Interstitial ordering on the hexagonal lattice of chains, with a hard core, V₅ and V₆

The infinite hexagonal lattice of chains consists of the integer points (x, y, z), with metric R² = 3x² + 3xy + 3y² + 2z². Each site has an occupation n = 0 or 1, and H = Σ V nᵢnⱼ, counting each pair once, with couplings labelled by symmetry class. No two particles may form a pair of class 1, 2, 3 or 4. The particles model guest atoms in the octahedral holes of an hcp metal, ignoring any lower symmetry of the host.

class | R² | example | pairs per site
1 | 2 | (0,0,0) to (0,0,1) | 1
2 | 3 | (0,0,0) to (1,0,0) | 3
3 | 5 | (0,0,0) to (1,0,1) | 6
4 | 8 | (0,0,0) to (0,0,2) | 1
5 | 9 | (0,0,0) to (1,1,0) | 3
6 | 11 | (0,0,0) to (1,0,2), Δz = ±2 | 6

Bound the least energy per site E₀ at each filling θ from 0 to close packing, for (V₅, V₆) = (−12, 1), (1, 1), (4, 1) and (4, −1).

With spatial averages θ = ⟨n⟩ and P = ⟨nᵢnⱼ⟩, the energy per site is E = 3V₅P₅ + 6V₆P₆. An inequality that holds in every state of a small cluster can be averaged over all the cluster's symmetry images. That makes it a linear constraint on these moments in any configuration, periodic or not. Below, a, b, c, … are the values on a cluster's sites, in order, and brackets give the classes of their pairs. Coexisting domains of two structures attain the chord between their points (θ, E). Kanamori's method proves a chord to be E₀ by writing E minus the chord as a sum of nonnegative terms.

For (−12, 1), E = −36P₅ + 6P₆. A search of periodic cells suggests these structures, with moments (θ, P₅, P₆):
I: the empty lattice; (0, 0, 0); E = 0
II: particles only at (0,0,0), with periods (1,1,0), (−1,2,0), (0,0,3) (9-site cell); (1/9, 1/9, 0); E = −4
III: particles only where 2x − 2y − z ≡ 0 mod 6 (6-site cell); (1/6, 1/6, 1/12); E = −11/2

On the pair a (0,0,0), b (1,1,0) [in class 5], L₁ = ⟨b(1−a)⟩ = θ − P₅ ≥ 0.
Chord I–II is exact, as E + 36θ = 36L₁ + 6P₆ ≥ 0.
On the 9-site cluster a (0,0,0), b (1,0,0), c (0,1,0), d (0,0,1), e (1,0,1), f (0,1,1), g (0,0,2), k (1,0,2), l (0,1,2) [ab, ac, ad, ae, af, ag, bc, bd, be, bf, bk, cd, ce, cf, cl, de, df, dg, dk, dl, ef, eg, ek, el, fg, fk, fl, gk, gl, kl excluded; ak, al, bg, bl, cg, ck in class 6], the integer N = a+b+c+d+e+f+g+k+l has ⟨N⟩ = 9θ and ⟨N²⟩ = 9θ + 12P₆, so (N−1)(N−2) ≥ 0 gives L₂ = 1 − 9θ + 6P₆ ≥ 0.
Chord II–III is exact, as E − (−27θ − 1) = 36L₁ + L₂ ≥ 0.
On (0,0,0), (0,1,0), (1,0,2) [ab excluded; ac, bc in 6], (a+b−c)(a+b−c−1) ≥ 0 gives L₃ = θ − 2P₆ ≥ 0.
Also 1/6 − θ = (1/6)L₂ + (1/2)L₃, so III is close-packed.

So at chemical potential μ the ground state has θ = 1/9 for −36 < μ < −27. A linear program at fixed θ also bounds E₀, starting from the range that the one-site moment leaves each term alone (Fréchet's inequalities). The table gives its bound at the θ of II and III as larger clusters are admitted, and the worst gap there, relative to |E| = 11/2 of III.

θ | 1/9 | 1/6 | gap
each term alone (Fréchet) | −4 | −6 | 9.1%
plus L on ≤ 3 sites | −4 | −6 | 9.1%
plus L on ≤ 9 sites | −4 | −11/2 | 0

For (1, 1), E = 3P₅ + 6P₆. The candidates are:
I: θ = 0, E = 0
IV: particles only at (0,0,0), with periods (2,−1,−1), (1,1,1), (1,−2,1) (9-site cell); (1/9, 0, 0); E = 0
V: particles only where 3x − y + 2z ≡ 0 mod 7 (7-site cell); (1/7, 1/21, 1/21); E = 3/7
III: θ = 1/6, E = 1

Chord I–IV is exact, as E = 3P₅ + 6P₆ ≥ 0.
On a (0,0,−1), b (0,−1,0), c (1,−1,0), d (−1,0,0), e (0,0,0), f (1,0,0), g (−1,1,0), k (0,1,0), l (0,−1,1), m (1,−1,1), o (−1,0,1), p (0,0,1), r (1,0,1), s (−1,1,1), t (0,1,1), u (0,0,2), v (1,0,2), w (0,1,2), add these lines, whose means follow the arrows:
  −(l + o) − 2(a + c + g + u) − 3(b + d + f + k + r + t) − 4(e + p) → −36θ
  2(bf + dk) + bg + cd + ck + fg + ls + mo − (mt + rs) → 8P₅
  2(fw + kv) + al + am + ao + ar + as + at + bu + cu + du + fu + gu + ku → 16P₆
  2(br + dt) + bs + co + ct + dm + gl + gr − (fs + km) − 2(lv + mw + ow + sv) → 0, in a further class 6′, with R² = 11
  2(bk + df) − 4ms → 0, in a further class 7, with R² = 12
  2(bt + dr) − 2(lw + ov) → 0, in a further class 8, with R² = 14
Over 164 allowed states the least sum is −4, so L₄ = 1 − 9θ + 2P₅ + 4P₆ ≥ 0.
Chord IV–V is exact, as E − ((27/2)θ − 3/2) = (3/2)L₄ ≥ 0.
On a (0,0,−1), b (1,0,−1), c (1,−1,0), d (0,0,0), e (1,0,0), f (0,1,0), g (0,0,1), k (1,0,1) [ab, ac, ad, ae, af, ag, bc, bd, be, bf, bk, cd, ce, cg, ck, de, df, dg, dk, ef, eg, ek, fg, fk, gk excluded; cf in 5; ak, bg in 6], N = a+b+c+d+e+f+g+k has ⟨N⟩ = 8θ and ⟨N²⟩ = 8θ + 2P₅ + 4P₆, so (N−1)(N−2) ≥ 0 gives L₅ = 1 − 8θ + P₅ + 2P₆ ≥ 0.
Chord V–III is exact, as E − (24θ − 3) = 3L₅ ≥ 0.
So θ = 1/9 for 0 < μ < 27/2 and θ = 1/7 for 27/2 < μ < 24. At θ = 1/6 the linear program's bound, with Fréchet's inequalities always kept, drops from 1 to 3/4 without L₅. No other single L matters there.

For (4, 1), E = 12P₅ + 6P₆. The candidates are:
I: θ = 0, E = 0
IV: θ = 1/9, E = 0
VI: particles only at (0,0,0), with periods (1,0,2), (−1,0,2), (0,2,0) (8-site cell); (1/8, 0, 1/24); E = 1/4
V: θ = 1/7, E = 6/7
III: θ = 1/6, E = 5/2

Chord I–IV is exact, as E = 12P₅ + 6P₆ ≥ 0.
On a (1,0,−1), b (1,−1,0), c (2,−1,0), d (0,0,0), e (1,0,0), f (2,0,0), g (0,1,0), k (1,1,0), l (0,0,1), m (1,0,1), o (2,0,1), p (0,1,1), r (1,1,1), add:
  −2(a + d + e + f + g + k + m + p + r) → −18θ
  2(bg + ck + dk + fg + lr + op) → 12P₅
  2(ap + ar) + al + ao → 6P₆
  2(dr + fp) − 2(bo + cl) → 0, in class 6′
  2df − 2lo → 0, in class 7
Over 53 allowed states the least sum is −2, so L₆ = 1 − 9θ + 6P₅ + 3P₆ ≥ 0.
Chord IV–VI is exact, as E − (18θ − 2) = 2L₆ ≥ 0.
On a (0,0,−1), b (1,0,−1), c (0,1,−1), d (1,−1,0), e (0,0,0), f (1,0,0), g (−1,1,0), k (0,1,0), l (1,1,0), m (0,0,1), o (1,0,1), p (0,1,1), r (0,0,2), s (1,0,2), t (0,1,2), add:
  r + s + t − (a + b + c + e + f + k + m + o + p) → −6θ
  dk + el + fg → 3P₅
  ao + ap + bm + bp + cm + co − (dr + ds + es + et + fr + ft + gr + gt + kr + ks + ls + lt) → −6P₆
Over 86 allowed states the least sum is −1, so L₇ = 1 − 6θ + 3P₅ − 6P₆ ≥ 0.
On a (1,0,−1), b (1,−1,0), c (0,0,0), d (1,0,0), e (2,0,0), f (0,1,0), g (1,1,0), k (1,−1,1), l (2,−1,1), m (0,0,1), o (1,0,1), p (2,0,1), r (−1,1,1), s (0,1,1), t (1,1,1), u (0,2,1), v (1,−1,2), w (0,0,2), β (1,0,2), γ (2,0,2), ζ (0,1,2), η (1,1,2), κ (1,0,3), add:
  −(b + e + v + γ) − 2(a + d + f + β + ζ + κ) − 3(c + g + m + r + t + u + w + η) − 6(o + s) → −52θ
  3(or + ou) + 2(cg + ru + wη) + bf + ef + ks + ps + vζ + γζ → 18P₅
  2(as + sκ) + am + at + bw + cv + cζ + eη + fw + fη + gγ + gζ + mκ + tκ − 2(dζ + fβ) → 12P₆
  bs + ct + es + gm + mη + sv + sγ + tw − (bp + ek + fk + fp + kγ + kζ + pv + pζ) → 0, in class 6′
  mu + rt − (kt + mp) → 0, in class 7
  2(cu + gr + rη + uw) + br + eu + rv + uγ − (bt + cp + em + gk + kη + mγ + pw + tv) − 2(fl + lζ) → 0, in class 8
  ar + au + rκ + uκ − (bζ + eζ + fv + fγ) → 0, in a further class 9, with R² = 17
Over 600 allowed states the least sum is −6, so L₈ = 3 − 26θ + 9P₅ + 6P₆ ≥ 0.
Chord VI–V is exact, as E − (34θ − 4) = (1/4)L₇ + (5/4)L₈ ≥ 0.
Chord V–III is exact, as E − (69θ − 9) = (15/2)L₅ + (3/2)L₇ ≥ 0.
So θ = 1/9 for 0 < μ < 18, θ = 1/8 for 18 < μ < 34 and θ = 1/7 for 34 < μ < 69.

For (4, −1), E = 12P₅ − 6P₆. The candidates are:
I: θ = 0, E = 0
VI: θ = 1/8, E = −1/4
V: θ = 1/7, E = 2/7
III: θ = 1/6, E = 3/2

On the tetrahedron a (0,0,0), b (0,1,0), c (1,1,0), d (1,0,2) [ab, bc excluded; ac in 5; ad, bd, cd in 6], N = a+b+c−d has ⟨N⟩ = 2θ and ⟨N²⟩ = 4θ + 2P₅ − 6P₆, so N(N−1) ≥ 0 gives L₉ = θ + P₅ − 3P₆ ≥ 0.
Chord I–VI is exact, as E + 2θ = 2L₉ + 10P₅ ≥ 0.
Chord VI–V is exact, as E − (30θ − 4) = (7/4)L₇ + (3/4)L₈ ≥ 0.
Chord V–III is exact, as E − (51θ − 7) = 3L₂ + 4L₇ ≥ 0.
So θ = 1/8 for −2 < μ < 30 and θ = 1/7 for 30 < μ < 51.

The searches whose results were kept took 0.5 s, with candidate clusters and inequalities already listed.